25 free fermions in a floor plan of eight rectangles

· A B · ·
C D E F G
H · · · ·

The lettered columns are 1, 2, 3, 2 and 2 wide, and the rows, from the top, 3, 1 and 3 high. Spinless fermions fill the lowest 25 levels λₙ of the continuum −∇² in their union, which has hard walls. Bound each level and the total energy. Do these levels obey Pólya's conjecture?

Bounds are rounded outwards (lower ones down, upper ones up), and the levels' ratios to Pólya's bound are rounded down. Gaps and percentages come from the printed bounds.

With area 28, the Li–Yau bound on the sum is 2π×25²/28 ≥ 140.2. Cutting the region into rectangles, and freeing each side that isn't entirely wall, lowers every level. A rectangle's levels are π² times the sum of (half-waves/length)² along x and y:

piece | size | hard on | levels/π²
ABDE | 5×4 | bottom, top | 0 + (1/4)² = 1/16; (1/5)² + (1/4)² = 41/400; (2/5)² + (1/4)² = 89/400; 0 + (1/2)² = 1/4; (1/5)² + (1/2)² = 29/100; (2/5)² + (1/2)² = 41/100; (3/5)² + (1/4)² = 169/400; 0 + (3/4)² = 9/16; (1/5)² + (3/4)² = 241/400; (3/5)² + (1/2)² = 61/100; (4/5)² + (1/4)² = 281/400; (2/5)² + (3/4)² = 289/400; (4/5)² + (1/2)² = 89/100; (3/5)² + (3/4)² = 369/400; 0 + 1 = 1; (1/5)² + 1 = 26/25; 1 + (1/4)² = 17/16; (2/5)² + 1 = 29/25; (4/5)² + (3/4)² = 481/400; 1 + (1/2)² = 5/4; too high: (3/5)² + 1 = 34/25
C | 1×1 | left, top | (1/2)² + (1/2)² = 1/2; too high: (1/2)² + (3/2)² = 5/2
FG | 4×1 | right, bottom, top | (1/8)² + 1 = 65/64; (3/8)² + 1 = 73/64; too high: (5/8)² + 1 = 89/64
H | 1×3 | left, right, bottom | 1 + (1/6)² = 37/36; 1 + (1/2)² = 5/4; too high: 1 + (5/6)² = 61/36

Hard partitions raise every level:

piece | size | levels/π²
ABDE | 5×4 | (1/5)² + (1/4)² = 41/400; (2/5)² + (1/4)² = 89/400; (1/5)² + (1/2)² = 29/100; (2/5)² + (1/2)² = 41/100; (3/5)² + (1/4)² = 169/400; (1/5)² + (3/4)² = 241/400; (3/5)² + (1/2)² = 61/100; (4/5)² + (1/4)² = 281/400; (2/5)² + (3/4)² = 289/400; (4/5)² + (1/2)² = 89/100; (3/5)² + (3/4)² = 369/400; (1/5)² + 1 = 26/25; 1 + (1/4)² = 17/16; (2/5)² + 1 = 29/25; (4/5)² + (3/4)² = 481/400; 1 + (1/2)² = 5/4; (3/5)² + 1 = 34/25; (6/5)² + (1/4)² = 601/400; 1 + (3/4)² = 25/16; too high: (1/5)² + (5/4)² = 641/400
CH | 1×4 | 1 + (1/4)² = 17/16; 1 + (1/2)² = 5/4; 1 + (3/4)² = 25/16; too high: 1 + 1 = 2
FG | 4×1 | (1/4)² + 1 = 17/16; (1/2)² + 1 = 5/4; (3/4)² + 1 = 25/16; too high: 1 + 1 = 2

Crouzeix–Raviart levels μₙ on triangles of diameter at most h give 1/λₙ ≤ 1/μₙ + (0.1893h)² (Liu). This proves λ₃₀ ≥ 17.3, which lets the Lehmann–Goerisch method turn 29 piecewise polynomial Ritz functions into lower bounds. Level by level, there are four lower bounds and two upper ones:

n | ≥ cut | ≥ enclosing 10×7 box | ≥ Liu | ≥ Lehmann | ≤ Ritz | ≤ partitioned
1 | 0.61 | 0.30 | 1.00 | 1.00754 | 1.00755 | 1.02
2 | 1.01 | 0.59 | 2.17 | 2.17811 | 2.17812 | 2.20
3 | 2.19 | 0.90 | 2.83 | 2.84794 | 2.84795 | 2.87
4 | 2.46 | 1.08 | 3.96 | 3.98517 | 3.98518 | 4.05
5 | 2.86 | 1.20 | 4.10 | 4.12167 | 4.12168 | 4.17
6 | 4.04 | 1.69 | 5.77 | 5.81721 | 5.81723 | 5.95
7 | 4.16 | 1.78 | 5.92 | 5.96040 | 5.96041 | 6.03
8 | 4.93 | 1.91 | 6.68 | 6.74897 | 6.74900 | 6.94
9 | 5.55 | 2.20 | 7.01 | 7.05980 | 7.05981 | 7.14
10 | 5.94 | 2.38 | 8.23 | 8.33420 | 8.33425 | 8.79
11 | 6.02 | 2.66 | 8.53 | 8.63615 | 8.63621 | 9.11
12 | 6.93 | 2.70 | 9.50 | 9.63274 | 9.63280 | 10.27
13 | 7.13 | 3.27 | 10.01 | 10.13648 | 10.13653 | 10.49
14 | 8.78 | 3.32 | 10.17 | 10.29141 | 10.29144 | 10.49
15 | 9.10 | 3.39 | 10.35 | 10.46973 | 10.46978 | 10.49
16 | 9.86 | 3.61 | 10.81 | 10.94181 | 10.94186 | 11.45
17 | 10.02 | 3.75 | 11.09 | 11.23123 | 11.23130 | 11.87
18 | 10.14 | 4.11 | 11.39 | 11.52417 | 11.52425 | 12.34
19 | 10.26 | 4.28 | 11.90 | 12.04604 | 12.04615 | 12.34
20 | 10.48 | 4.35 | 12.14 | 12.29882 | 12.29892 | 12.34
21 | 11.25 | 4.80 | 13.06 | 13.23026 | 13.23049 | 13.43
22 | 11.44 | 5.03 | 13.64 | 13.83351 | 13.83385 | 14.83
23 | 11.86 | 5.13 | 13.97 | 14.16037 | 14.16074 | 15.43
24 | 12.33 | 5.36 | 14.66 | 14.89667 | 14.89732 | 15.43
25 | 12.33 | 5.43 | 15.18 | 15.39027 | 15.39167 | 15.43

Below, bracketing sums the cut and partitioned columns, and the finer Liu row and the last row sum theirs. The other rows are separate runs. Rows with a polynomial degree use Lehmann–Goerisch and Ritz, on meshes that are plain or graded towards the re-entrant corners. Liu's totals are compared with the last upper bound.

method | size | total ≥ | total ≤ | gap/upper | time
bracketing | 4 and 3 pieces | 181 | 235 | 23% | –
Liu, h = 0.56 | 644 edges | 192.5 | – | 15% | 0.1 s
Liu, h = 0.14 | 10784 edges | 224.0 | – | 1.2% | 2.3 s
degree 2 | 189 functions | no bound, as Ritz value 29 is 18.14 | 238.1 | – | 20 ms
degree 3 | 454 functions | 219.9 | 227.7 | 3.4% | 60 ms
degree 3, graded | 796 functions | 222.1 | 227.3 | 2.3% | 0.1 s
degree 5, graded | 3266 functions | 226.7806 | 226.7845 | 0.0017% | 0.4 s

Pólya's λₙ ≥ 4πn/28 holds for all 25: in order, the levels are at least 2.24, 2.42, 2.11, 2.21, 1.83, 2.16, 1.89, 1.87, 1.74, 1.85, 1.74, 1.78, 1.73, 1.63, 1.55, 1.52, 1.47, 1.42, 1.41, 1.37, 1.40, 1.40, 1.37, 1.38, 1.37 times as high. Summed, it would give 145.8, or 64% of the last upper bound.